Two-electron density-matrix bounds for triplet TcCH₂⁺, (10e, 9o)

The model geometry, chosen for the triplet, is planar C2v, with these bond lengths in Å: Tc–C 1.81; each C–H 1.12. Angle: H1–C–H2 118°. H is the Coulomb Hamiltonian of 10 electrons in the 9 natural orbitals of a ³B₁ CASSCF/def2-SVP (core potential on Tc) solution, with 6 inner orbitals (4 a₁, 1 b₁, 1 b₂) kept full. This finite model is defined by its integrals in double precision, and its lower bounds say nothing about the continuum.

Orbitals (C2v labels; main atomic weights):
1 (b₂): σ(C–H); C 2p 51%, H 1s 35%, non-valence 12%
2 (a₁): σ(Tc–C); Tc 4d 50%, C 2p 38%
3 (a₁): Tc 4d
4 (b₁): π(Tc–C); Tc 4d 58%, C 2p 42%
5 (b₂), 6 (a₂): Tc 4d
7 (b₁): π*(Tc–C); C 2p 57%, Tc 4d 42%
8 (a₁): σ*(Tc–C); Tc 4d 53%, C 2p 22%
9 (a₁): σ*(Tc–C); Tc 5s 63%, C 2p 8%, non-valence 21%

The determinant Φ with occupations |222211000⟩ and unpaired spins up lies at −118.6884 hartree. E is H's lowest triplet eigenvalue, in millihartree (mEh) from there, and −E will be called the correlation energy. How closely does each positivity condition bound E, and what does it forbid?

Energy bounds are rounded outwards (lower ones down, upper ones up). The gaps and percentages that follow come from the printed numbers, and are rounded down where marked ≥.

⟨H⟩ is linear in the one- and two-electron density matrices (the moments), so its minimum under conditions that every state obeys is a lower bound, here certified in interval arithmetic. The minimizing moments are called the optimum. With annihilators a, occupations n = a†a and their total N, ⟨B†B⟩ ≥ 0 for any linear combination B of monomials aa (D), a†a† (Q) or a†a (G). For aaa (T1) or a†aa (T2), the three-electron terms cancel in ⟨B†B + BB†⟩ ≥ 0. T2′ is ⟨B†B + CC†⟩ ≥ 0, where C is of type a†aa and B adds single annihilators to it. The moments are averaged over the triplet (Ψ's below, too), and obey the sum rules ⟨S²⟩ = 2 and ⟨X(N − 10)⟩ = 0 for X = 1 or a†a. So the 10 electrons form 14 singlet and 31 triplet pairs, and the 8 holes 9 and 19. The 498 distinct moments fill blocks of these sizes.
operators | A₁ | A₂ | B₁ | B₂
D, Q, spin 0 | 17 | 8 | 10 | 10
D, Q, spin 1 | 8 | 8 | 10 | 10
G, spin 0 | 25 | 16 | 20 | 20
G, spin 1 | 25 | 16 | 20 | 20
T1, spin 1/2 | 64 | 56 | 60 | 60
T1, spin 3/2 | 16 | 24 | 22 | 22
T2, spin 1/2 | 196 | 169 | 182 | 182
T2, spin 3/2 | 80 | 80 | 82 | 82

H couples Φ by V = 151 mEh to a function with occupations |222011200⟩ that lies Δ = 457 above it, so those two alone reach about Δ/2 − √(V² + Δ²/4) = −45. Full CI (1,900 ³B₁ functions) gives a state Ψ with the leading weights |222211000⟩ 0.821, |222011200⟩ 0.043, |222111100⟩ 0.027, |220211020⟩ 0.024, |212111110⟩ 0.016, |221211010⟩ 0.014 and occupations 1.997, 1.936, 1.906, 1.837, 1.006, 0.999, 0.161, 0.127, 0.033. Another triplet lies only about 6.2 mEh higher, so an optimum may resemble a mixture of states more than Ψ. Ψ proves E ≤ −113.22 and is numerically exact, so a lower bound's gap to that is its own slack. Among cheaper upper bounds, CISD (146 functions) gives −102.4, CISDT (618 functions) gives −106.0 and CISDTQ (1,332 functions) gives −112.78, with excitations counted by orbital occupations.

In the ladder, Pauli caps each spin orbital at one electron. An eigenvalue is the least value of a condition's mean square over B with coefficients of norm 1, and the last column has those below −10⁻⁵ of the next two conditions, at each optimum.
conditions | E ≥ | gap | gap over −E | seconds | eigenvalues
D | −4885 | 4771.78 | 4215% | 0.1 | Q −3.8, G −15
D+Pauli | −4298 | 4184.78 | 3696% | 0.2 | Q −1.0, G −6.9
DQ | −949 | 835.78 | 738% | 0.2 | G −2.5, T1 −0.48
DG | −162.6 | 49.38 | 44% | 0.3 | Q −0.30, T1 −0.31
DQG | −146.2 | 32.98 | 29% | 0.3 | T1 −0.083, T2 −0.11
DQG+T1 | −135.0 | 21.78 | 19% | 0.9 | T2 −0.028, T2′ −0.045
DQG+T2 | −126.58 | 13.36 | 12% | 5.6 | T1 −0.017, T2′ −0.019
DQG+T1+T2 | −125.89 | 12.67 | 11% | 4.5 | T2′ −0.019
DQG+T1+T2′ | −117.96 | 4.74 | 4.2% | 5.5 | –

D alone lets orbital 1 [σ(C–H)] hold 4.69 electrons, and Pauli closes 12% of the D gap.

The D+Pauli optimum violates Q, for example on orbital 1 [σ(C–H)]. For B = a†₁↑a†₁↓, B†B = (1−n₁↑)(1−n₁↓) = 1 − n₁↑ − n₁↓ + n₁↑n₁↓ has the rounded mean 0.000 in Ψ, but −1.000 in that optimum. In all, Q closes 80% of the D+Pauli gap. Imposing this inequality alone gives E ≥ −4165, or 4.0% of the gain from Q.

The DQ optimum violates G, for example on orbitals 2 [σ(Tc–C)], 6 [Tc 4d] and 9 [σ*(Tc–C)]. Take B₁ = a†₆↑a₂↓ and B₂ = a†₆↑a₉↓.
rounded mean of | Ψ | DQ
B₁†B₁ = n₂↓(1−n₆↑) = n₂↓ − n₂↓n₆↑ | 0.484 | −0.295
B₂†B₂ = (1−n₆↑)n₉↓ = n₉↓ − n₆↑n₉↓ | 0.008 | −0.298
B₁†B₂ = (1 − n₆↑)a†₂↓a₉↓ | 0.007 | 0.746
The last column's −0.298 for B₂ is already impossible, and the cross term makes it worse. For B = B₁ − B₂, ⟨B†B⟩ = −0.295 − 0.298 − 2×0.746 = −2.085, against 0.478 in Ψ. In all, G closes 96% of the DQ gap. Imposing this 2×2 block alone gives E ≥ −937, or 1.5% of the gain from G. All of G on these 3 orbitals gives E ≥ −934, or 1.9% of that gain.

The DG optimum violates Q, for example on orbital 6 [Tc 4d]. For B = a†₆↑a†₆↓, B†B = (1−n₆↑)(1−n₆↓) = 1 − n₆↑ − n₆↓ + n₆↑n₆↓ has the mean 0.003 in Ψ, but −0.072 in that optimum. In all, Q closes 33% of the DG gap. Imposing this inequality alone gives E ≥ −162.2, or 2.4% of the gain from Q.

The DQG optimum violates T1, for example on orbitals 5 [Tc 4d] and 8 [σ*(Tc–C)]. For B = a₈↑a₅↓a₅↑ (braces are anticommutators), {B†, B} = n₅↑n₅↓n₈↑ + (1−n₅↑)(1−n₅↓)(1−n₈↑) = 1 − n₅↑ − n₅↓ − n₈↑ + n₅↑n₅↓ + n₅↑n₈↑ + n₅↓n₈↑ has the mean 0.002 in Ψ, but −0.063 in that optimum. In all, T1 closes 34% of the DQG gap. Imposing this inequality alone gives E ≥ −145.5, or 6.3% of the gain from T1. All of T1 on these 2 orbitals gives E ≥ −145.5, or 6.3% of that gain.

The DQG optimum violates T2, for example on orbitals 4 [π(Tc–C)], 5 [Tc 4d] and 7 [π*(Tc–C)]. Take B₁ = a†₅↓a₇↑a₅↑ and B₂ = a†₇↓a₇↑a₄↑.
rounded mean of | Ψ | DQG
{B₁†, B₁} = n₅↑(1−n₅↓)n₇↑ + (1−n₅↑)n₅↓(1−n₇↑) = n₅↓ − n₅↑n₅↓ + n₅↑n₇↑ − n₅↓n₇↑ | 0.491 | 0.394
{B₂†, B₂} = n₄↑n₇↑(1−n₇↓) + (1−n₄↑)(1−n₇↑)n₇↓ | 0.024 | 0.016
{B₁†, B₂} = −[n₇↑ + (1−n₇↑)]a†₅↑a†₇↓a₅↓a₄↑ = −a†₅↑a†₇↓a₅↓a₄↑ | 0.066 | 0.101
In the last column the cross term's size exceeds the Cauchy–Schwarz limit √(0.394×0.016) = 0.079. For B = B₁ − 3B₂, ⟨B†B + BB†⟩ = 0.394 + 9×0.016 − 6×0.101 = −0.068, against 0.311 in Ψ. In all, T2 closes 59% of the DQG gap. Imposing this 2×2 block alone gains next to nothing. All of T2 on these 3 orbitals gives E ≥ −145.9, or 1.5% of the gain from T2.

The DQG+T1 optimum violates T2, for example on orbitals 4 [π(Tc–C)], 5, 6 [Tc 4d], 7 [π*(Tc–C)] and 8 [σ*(Tc–C)]. Take B₁ = a†₅↓a₇↑a₅↑, B₂ = a†₆↓a₇↑a₆↑, B₃ = a†₈↓a₈↑a₄↑ and B₄ = a†₇↓a₇↑a₄↑, with {B₁†, B₃} = {B₂†, B₃} = 0.
rounded mean of | Ψ | DQG+T1
{B₁†, B₁} = n₅↑(1−n₅↓)n₇↑ + (1−n₅↑)n₅↓(1−n₇↑) = n₅↓ − n₅↑n₅↓ + n₅↑n₇↑ − n₅↓n₇↑ | 0.4911 | 0.4413
{B₂†, B₂} = n₆↑(1−n₆↓)n₇↑ + (1−n₆↑)n₆↓(1−n₇↑) | 0.4918 | 0.4017
{B₃†, B₃} = n₄↑n₈↑(1−n₈↓) + (1−n₄↑)(1−n₈↑)n₈↓ | 0.0301 | 0.0472
{B₄†, B₄} = n₄↑n₇↑(1−n₇↓) + (1−n₄↑)(1−n₇↑)n₇↓ | 0.0239 | 0.0254
{B₁†, B₂} = [n₇↑ + (1−n₇↑)]a†₅↑a†₆↓a₆↑a₅↓ = a†₅↑a†₆↓a₆↑a₅↓ | 0.1627 | 0.1235
{B₁†, B₄} = −[n₇↑ + (1−n₇↑)]a†₅↑a†₇↓a₅↓a₄↑ = −a†₅↑a†₇↓a₅↓a₄↑ | 0.0656 | 0.0815
{B₂†, B₄} = −[n₇↑ + (1−n₇↑)]a†₆↑a†₇↓a₆↓a₄↑ = −a†₆↑a†₇↓a₆↓a₄↑ | 0.0683 | 0.0800
{B₃†, B₄} = [n₄↑ + (1−n₄↑)]a†₇↓a†₈↑a₈↓a₇↑ = a†₇↓a†₈↑a₈↓a₇↑ | −0.0060 | −0.0174
For B = B₁ + B₂ − 2B₃ − 6B₄, the last column gives ⟨B†B + BB†⟩ = 0.4413 + 0.4017 + 4×0.0472 + 36×0.0254 + 2×0.1235 − 12×0.0815 − 12×0.0800 − 24×0.0174 = −0.1624, against 0.5383 in Ψ. In all, T2 closes 42% of the DQG+T1 gap. Imposing this 4×4 block alone gains next to nothing. All of T2 on these 5 orbitals gains next to nothing.

T2′ closes 63% of the DQG+T1+T2 gap. Its eigenvalue −0.019 at that optimum belongs to B = 0.59 a₄↑ + 0.50 a₇↑ + 0.21 a†₅↑a₆↑a₃↑ + 0.15 a†₅↓a₆↓a₃↑ + 0.13 a†₄↓a₇↓a₇↑ + …

The optima's moments, here and above, are uncertified. In this selection, n with no arrow counts both spins, and S is an orbital's spin.
rounded mean of | Ψ | DQG+T1+T2′ | DQG+T1 | DQG | DQ
n₁ | 1.997 | 1.997 | 1.996 | 1.996 | 1.175
n₂ | 1.936 | 1.905 | 1.864 | 1.850 | 1.363
n₃ | 1.906 | 1.774 | 1.628 | 1.546 | 1.342
n₄ | 1.837 | 1.823 | 1.795 | 1.791 | 1.248
n₅ | 1.006 | 1.045 | 1.086 | 1.154 | 1.254
n₆ | 0.999 | 1.080 | 1.155 | 1.133 | 1.044
n₇ | 0.161 | 0.175 | 0.196 | 0.201 | 0.929
n₈ | 0.127 | 0.165 | 0.240 | 0.276 | 0.901
n₉ | 0.033 | 0.036 | 0.040 | 0.052 | 0.743
a†₇↑a†₇↓a₄↓a₄↑ | −0.207 | −0.206 | −0.221 | −0.222 | −0.143
a†₈↑a†₈↓a₃↓a₃↑ | −0.156 | −0.146 | −0.158 | −0.186 | −0.031
a†₈↑a†₈↓a₂↓a₂↑ | −0.076 | −0.074 | −0.071 | −0.052 | −0.106
S₅·S₆ | 0.244 | 0.219 | 0.185 | 0.184 | 0.045
S₄·S₇ | −0.009 | −0.009 | −0.011 | −0.012 | 0.015

So −117.96 ≤ E ≤ −113.22. CISD provably holds at least 102.4/146.2 ≥ 70.0% of the correlation energy by DQG, and 102.4/117.96 ≥ 86.8% by DQG+T1+T2′.